Borromean windows of AAAAB and its parts, in hollow wells

Particles move in the three-dimensional continuum at zero total momentum, with H = Σkᵢpᵢ² + gΣxᵢⱼ v(rᵢⱼ), p = −i∇ and v(r) = −r exp(−r). Here k = ħ²/2m is 1 for A and 1/10 for B, and x is 1.5 for AA and 1 for AB. Like particles are bosons. For AAA, AAB, AAAA, AAAB and AAAAB, numbered as written, bound the critical g above which H has negative spectrum. Which can be bound while none of their parts is?

Bounds are rounded outwards (lower ones down, upper ones up), which can only narrow a proved window. The table's ratios come from the printed bounds, and are also rounded outwards.

Counting nodes at zero energy shows that p² + gv first binds at g₀ ∈ [0.67668, 0.67669]. So a pair binds at g₀(kᵢ + kⱼ)/x, which is in [0.9022, 0.9023] for AA and [0.7443, 0.7444] for AB.
If the kinetic energy T is at least Σaᵢⱼpᵢⱼ², with each pᵢⱼ conjugate to rᵢⱼ, then H ≥ 0 for g ≤ g₀ min(a/x). The naive shares (kᵢ + kⱼ)/(number of bodies − 1) drop each pair's overall motion, and Hall and Post's (kᵢ + kⱼ)(mᵢ + mⱼ)/Σm do not. Better still, take a simplex with squared edges Dᵢⱼ, put (Dⱼₗ − Dᵢₗ)/2Dᵢⱼ of each spectator's pₗ into pᵢⱼ, match T whenever pᵢ = −pⱼ and the rest vanish, and tune D until a is nearly proportional to x. Shares and their equations are exact rationals, used unrounded, and decimals of a/x are rounded down. In the other direction, a trial state has negative energy above g = ⟨T⟩/⟨−Σxv⟩.

AAA. For AA, the naive a/x = 2/3 gives 0.4511, and Hall and Post's 8/9 gives 0.6014. A Gaussian with ⟨r²⟩ ≈ 32.5 has ⟨T⟩ ≤ 0.2773 and ⟨Σxv⟩ ≤ −0.3128, so its energy is negative from g = 0.8866.

AAB. For AA and AB, the naive a/x = (2/3, 11/20) gives 0.3721, and Hall and Post's (2/9, 1.008) gives only 0.1503. Edges D₁₂ = 67 and D₁₃ = 45 give p₁₂ = (p₁ − p₂)/2 and p₁₃ = (p₁ − p₃)/2 − (11/45)p₂. Matching needs
a₁₂ + 1.1084 a₁₃ ≈ 2
(1/4) a₁₂ + 1.0653 a₁₃ ≈ 1.1
so T ≈ 1.156 p₁₂² + 0.7612 (p₁₃² + p₂₃²). Now a/x ≥ (0.7708, 0.7612), and nothing binds up to 0.5150. A Gaussian with ⟨r²⟩ ≈ (41.7, 28.7) has ⟨T⟩ ≤ 0.1817 and ⟨Σxv⟩ ≤ −0.2372, so its energy is negative from g = 0.7661.

AAAA. For AA, the naive a/x = 4/9 gives 0.3007, and Hall and Post's 2/3 gives 0.4511. A Gaussian with ⟨r²⟩ ≈ 32.5 has ⟨T⟩ ≤ 0.4159 and ⟨Σxv⟩ ≤ −0.6257, so its energy is negative from g = 0.6647.

AAAB. For AA and AB, the naive a/x = (4/9, 11/30) gives 0.2481, and Hall and Post's (8/39, 0.9307) gives only 0.1388. Edges D₁₂ = 47 and D₁₄ = 31 give p₁₂ = (p₁ − p₂)/2 and p₁₄ = (p₁ − p₄)/2 − (8/31)(p₂ + p₃). Matching needs
(3/2) a₁₂ + 1.1493 a₁₄ ≈ 2
(1/2) a₁₂ + 1.1171 a₁₄ ≈ 1.1
so T ≈ 0.8810 (p₁₂² + p₁₃² + p₂₃²) + 0.5904 (p₁₄² + p₂₄² + p₃₄²). Now a/x ≥ (0.5873, 0.5904), and nothing binds up to 0.3974. A Gaussian with ⟨r²⟩ ≈ (39.5, 26.9) has ⟨T⟩ ≤ 0.2991 and ⟨Σxv⟩ ≤ −0.5065, so its energy is negative from g = 0.5906.

AAAAB. For AA and AB, the naive a/x = (1/3, 11/40) gives 0.1860, and Hall and Post's (4/21, 0.8642) gives only 0.1288. Edges D₁₂ = 26 and D₁₅ = 17 give p₁₂ = (p₁ − p₂)/2 and p₁₅ = (p₁ − p₅)/2 − (9/34)(p₂ + p₃ + p₄). Matching needs
2 a₁₂ + 1.1696 a₁₅ ≈ 2
(3/4) a₁₂ + 1.1661 a₁₅ ≈ 1.1
so T ≈ 0.7187 (p₁₂² + p₁₃² + p₁₄² + p₂₃² + p₂₄² + p₃₄²) + 0.4811 (p₁₅² + p₂₅² + p₃₅² + p₄₅²). Now a/x ≥ (0.4791, 0.4810), and nothing binds up to 0.3241. A Gaussian with ⟨r²⟩ ≈ (38.2, 25.7) has ⟨T⟩ ≤ 0.4229 and ⟨Σxv⟩ ≤ −0.8787, so its energy is negative from g = 0.4813.

Sums of correlated Gaussians (their number and time in brackets) give upper bounds. The last column is the critical g relative to the g at which one of the cluster's pairs first binds, so it is at most 1.
cluster | critical g ≥ | ≤, small basis | ≤, large basis | ratio
AAA | 0.6014 | 0.7189 (8, 0.3 s) | 0.7181 (32, 4.0 s) | [0.666, 0.796]
AAB | 0.5150 | 0.6219 (8, 0.2 s) | 0.6186 (32, 1.6 s) | [0.691, 0.832]
AAAA | 0.4511 | 0.5727 (6, 1.0 s) | 0.5719 (28, 21 s) | [0.499, 0.634]
AAAB | 0.3974 | 0.5090 (6, 0.2 s) | 0.5058 (28, 5.9 s) | [0.533, 0.680]
AAAAB | 0.3241 | 0.4259 (6, 1.8 s) | 0.4246 (28, 43 s) | [0.435, 0.571]
AAA is bound with no bound part for 0.7181 < g ≤ 0.9022. AAB is bound with no bound part for 0.6186 < g ≤ 0.7443. AAAA is bound with no bound part for 0.5719 < g ≤ 0.6014. AAAB is bound with no bound part for 0.5058 < g ≤ 0.5150. AAAAB has negative spectrum before any pair does, but AAAB is only excluded up to 0.3974, so which of them binds first is undecided.